How low can the lattice energy of rigid-ion Cs₂WO₄ be, over all crystal structures?

Ions are modelled as classical hard spheres with central point charges: Cs⁺ of radius 1.7 Å, W⁶⁺ of radius 0.6 Å and O²⁻ of radius 1.4 Å. Two ions that don't overlap have the energy Z_i Z_j/r, with r in Å, so the unit is e²/(4πε₀ Å), about 14.4 eV. The radii only define a model, which needn't reproduce a real compound. Bound E₀, the infimum of the Ewald energy per formula unit over all periodic arrangements with the composition Cs₂WO₄, at any density and with any cell.

Bounds are rounded outwards (lower ones down, upper ones up), and the separate crystals' energies up. Gaps come from the printed bounds, as does the final percentage saved, which is rounded up.

Onsager spreads each charge over its ion's surface. By Newton's theorem no pair energy changes, and the total with the self-energies Z²/(2R) is a nonnegative field energy. So E₀ ≥ −(2/1.7 + 36/0.6 + 16/1.4)/2 ≈ −(1.1765 + 60 + 11.4286)/2 ≥ −36.4. Shells of like sign may overlap, since that only lowers their repulsion. So the cations' shells can grow by δ if the anions' shrink by δ. The best δ solves 2/(1.7 + δ)² + 36/(0.6 + δ)² = 16/(1.4 − δ)², and δ = 0.6 gives E₀ ≥ −(2/2.3 + 36/1.2 + 16/0.8)/2 ≈ −(0.8696 + 30 + 20)/2 ≥ −25.44.

The contact distances are Cs–Cs 3.4, Cs–W 2.3, Cs–O 3.1, W–W 1.2, W–O 2, O–O 2.8, and the radius ratios are 1.21 and 0.43. Each structure type (or its antitype) below has its free parameters tuned within a range and is shrunk until ions touch. Only the nearest shells are listed.
type | O around Cs | O around W | touching, to 0.5% | volume (Å³) | E, at most
K₂NiF₄ (c/a = 3.58) | 5 at 3.10–3.11, 4 at 3.36 | 2 at 2.00, 4 at 2.15 | Cs–O, W–O | 143 | −18.90
spinel | 6 at 3.10, 6 at 4.96 | 4 at 2.22, 12 at 4.79 | Cs–O | 198 | −16.27
The first is I4/mmm with a = 4.305 and c/a = 3.575, Cs at (0, 0, 0.332), W at (0, 0, 0), O at (0, 1/2, 0) and (0, 0, 0.13). Separate crystals, Cs₂O (fluorite type, −1.625) + WO₃ (ReO₃ type, −17.907), give −19.53, which is lower.
The K₂NiF₄ type lies 6.54 above the better smearing bound. Overlapping shells account (from unrounded values) for 0.4% (Cs–Cs), and field energy for the rest.

More generally, replace each pair energy by a smooth h_ij(r) that is no larger beyond contact. If the matrix of Fourier transforms ĥ_ij(k) is positive semidefinite, the sum of h over all pairs and self-pairs is a sum of squares over k, so E₀ ≥ −[2h_CsCs(0) + h_WW(0) + 4h_OO(0)]/2. A semidefinite program takes h_ij as a Gaussian-smoothed pair energy plus a polynomial in r² times a Gaussian, and interval arithmetic verifies it. Its dual is the relaxed optimum, a set of neighbour shells (uncertified, and counted only above 0.02 neighbours) that no crystal need have. Gaps are relative to the best lattice energy found.
method | O touching Cs | O touching W | h_CsCs(0), h_WW(0), h_OO(0) | lower bound | gap | seconds (per Gaussian width)
ionic radii | – | – | 0.588, 60.000, 2.857 | −36.4 | 86% | –
shifted radii | – | – | 0.435, 30.000, 5.000 | −25.44 | 30% | –
degree 3 | 0 | 9.26 | 0.477, 21.795, 5.195 | −21.77 | 11% | 0.8
degree 7 | 0.94 | 8.52 | 0.377, 22.037, 4.904 | −21.21 | 8.6% | 1.9
degree 15 | 1.28 | 8.38 | 0.365, 21.997, 4.893 | −21.15 | 8.3% | 4.2
degree 23 | 1.27 | 8.38 | 0.365, 21.998, 4.892 | −21.15 | 8.3% | 7.4
So −21.15 ≤ E₀ ≤ −19.53.

nearest shells | relaxed optimum | K₂NiF₄ type
Cs around Cs | 0.18 at 6.93, 41.4 at 8.39 | 4 at 3.95, 4 at 4.31
W around Cs | 1.36 at 4.73, 1.54 at 7.80 | 4 at 3.99, 1 at 5.11
O around Cs | 1.27 at 3.10, 2.79 at 4.97 | 5 at 3.10–3.11, 4 at 3.36
W around W | 10.8 at 3.65, 3.06 at 4.46 | 4 at 4.31, 4 at 6.09
O around W | 8.38 at 2.00, 26.4 at 3.85 | 2 at 2.00, 4 at 2.15
O around O | 12.2 at 2.80, 11.7 at 4.20 | 4 at 2.94, 2 at 3.04
Without the hard cores between like charges, the bound falls to −22.81, and the optimum has O–O pairs at 2.12.

So forming Cs₂WO₄ from the separate crystals above can save at most 8.3% of their lattice energy.